Ground-state bootstrap of coupled anharmonic modes

On the whole of ℝ², with ħ = 1, H = ½(p_x² + p_y²) + V and
  V = 0.5x⁴ + y⁴ − 0.5x³y + 0.5xy³.
Bound the ground energy E₀ on both sides.

Bounds, including derived ones, are rounded outwards (lower ones down, upper ones up). Widths, growth factors and percentages come from the printed numbers, and keep two significant digits.

The ground state is invariant under (x, y) → (−x, −y). The partial derivatives of V are
  V_x = 2x³ − 1.5x²y + 0.5y³
  V_y = −0.5x³ + 1.5xy² + 4y³
Stationarity, ⟨[H, O]⟩ = 0, gives
  O = xp_x: ⟨p_x²⟩ = 2⟨x⁴⟩ − 1.5⟨x³y⟩ + 0.5⟨xy³⟩
  O = yp_y: ⟨p_y²⟩ = −0.5⟨x³y⟩ + 1.5⟨xy³⟩ + 4⟨y⁴⟩
  O = xp_y − yp_x: −0.5⟨x⁴⟩ − 2⟨x³y⟩ + 3⟨x²y²⟩ + 4⟨xy³⟩ − 0.5⟨y⁴⟩ = 0
So E₀ = ⟨ε⟩, with ε = 1.5x⁴ − 1.5x³y + 1.5xy³ + 3y⁴.

Every state has ⟨O†O⟩ ≥ 0, and the ground state also has ⟨O†[H, O]⟩ ≥ 0, as O cannot lower its energy. For O = ∂_x + W, with a polynomial W, these are ⟨P⟩ ≥ 0 and ⟨N⟩ ≥ 0, where
  P = xV_x + W² − W_x, N = ½V_xx − 2WV_x + 0.5|∇W|², and likewise in the other variables.

From below:
  O = ∂_x + x: P₁ = 2x⁴ − 1.5x³y + 0.5xy³ + x² − 1
  O = ∂_y + 1.2y: P₂ = −0.5x³y + 1.5xy³ + 4y⁴ + 1.44y² − 1.2
  ε − 0.5P₁ − 0.5P₂ = 0.5x⁴ − 0.5x³y + 0.5xy³ + y⁴ − 0.5x² − 0.72y² + 1.1
This equals 0.75 + vᵀGv, where the positive pivots of G's Gaussian elimination show that it is a sum of squares:
  v = (y², xy, x², 1), G = [1, 0.25, −0.12, −0.36; 0.25, 0.24, −0.25, 0; −0.12, −0.25, 0.5, −0.25; −0.36, 0, −0.25, 0.35], pivots ≈ 1.0, 0.18, 0.21, 0.020
Hence E₀ ≥ 0.75.

From above:
  O = ∂_x + 2.2x: N₃ = −8.8x⁴ + 6.6x³y − 2.2xy³ + 3x² − 1.5xy + 2.42
  O = ∂_y + 2.7y: N₄ = 2.7x³y − 8.1xy³ − 21.6y⁴ + 1.5xy + 6y² + 3.645
  −ε − 0.23N₃ − 0.19N₄ = 0.524x⁴ − 0.531x³y + 0.545xy³ + 1.104y⁴ − 0.69x² + 0.06xy − 1.14y² − 1.24915
This equals −1.88 + vᵀGv:
  v = (y², xy, x², 1), G = [1.104, 0.2725, −0.1, −0.57; 0.2725, 0.2, −0.2655, 0.03; −0.1, −0.2655, 0.524, −0.345; −0.57, 0.03, −0.345, 0.63085], pivots ≈ 1.1, 0.13, 0.078, 0.020
Hence E₀ ≤ 1.88.

Give weight 1 to x and y and weight 2 to each momentum. Both conditions, for all O up to a total weight, and stationarity, for products of two such O, form a semidefinite program in the moments. Its least and greatest ⟨H⟩ bound E₀, and its duals are checked exactly. The width between the bounds is relative to the zero-point energy, E₀ − min V ≈ 1.19.

constraints | free moments | lower | upper | width | seconds
⟨V⟩ with position moments only | 8 | −0.0001 | none | — | 0.02
weight 2, without ⟨O†[H, O]⟩ ≥ 0 | 7 | 0.812 | none | — | 0.02
weight 2 (8 operators) | 7 | 0.812 | 1.839 | 0.86 | 0.04
weight 3 (16 operators) | 15 | 1.1906 | 1.243 | 0.044 | 0.06
weight 4 (30 operators) | 24 | 1.194849 | 1.19578 | 7.8×10⁻⁴ | 0.2
weight 5 (50 operators) | 39 | 1.19487138 | 1.1948730 | 1.4×10⁻⁶ | 0.6
weight 6 (80 operators) | 55 | 1.19487145 | 1.19487147 | 1.7×10⁻⁸ | 2

Trial states give E₀ ≤ 1.1982 (Hartree product) and E₀ ≤ 1.19487146 (44 oscillator states a variable). The bootstrap's upper bound passes the first at weight 4.

With constraints left out at weight 4, each bound's distance from the opposite end of the best interval, [1.19487145, 1.19487146], grows by the factor in brackets:

restriction | lower | upper
momenta appear in no product | 1.1853 (×430) | 1.826 (×690)
no O above weight 2 mixes variables | 1.1902 (×210) | 1.212 (×19)
⟨O†[H, O]⟩ ≥ 0 only to weight 3, stationarity kept | 1.1906 (×190) | 1.243 (×53)
⟨O†O⟩ only to weight 3 | 1.1907 (×190) | 1.212 (×19)
no O of weight 4 acts on x | 1.1927 (×97) | 1.222 (×30)

The same constraints bound other means. The further columns are uncertified.

mean of | certified at weight 4 | a loose optimum at weight 2, without ⟨O†[H, O]⟩ ≥ 0 | Hartree product state
x² | [0.3644, 0.3658] | 0.5265 | 0.36
y² | [0.2873, 0.2884] | 0.41 | 0.29
xy | [0.00673, 0.00726] | 0.011 | 0 within 10⁻⁴
x⁴ | [0.36152, 0.36203] | 0.3198 | 0.35
p_x² | [0.70230, 0.70295] | 0.48 | 0.71

The loose optimum has ⟨x⁴⟩/⟨x²⟩² = 1.15, while the true ratio is in [2.701, 2.727]. O = x + 0.06y − 0.07x³ + 0.04x²y has zero mean, ⟨O[H, O]⟩ ≤ 0.4351 and ⟨O²⟩ ≥ 0.3198, so E₁ − E₀ ≤ 1.361 (diagonalization gives 1.353). A Gaussian with variances 0.35 and 0.28 gives E₀ ≤ 1.2226, above the best upper bound by 2.3% of the zero-point energy.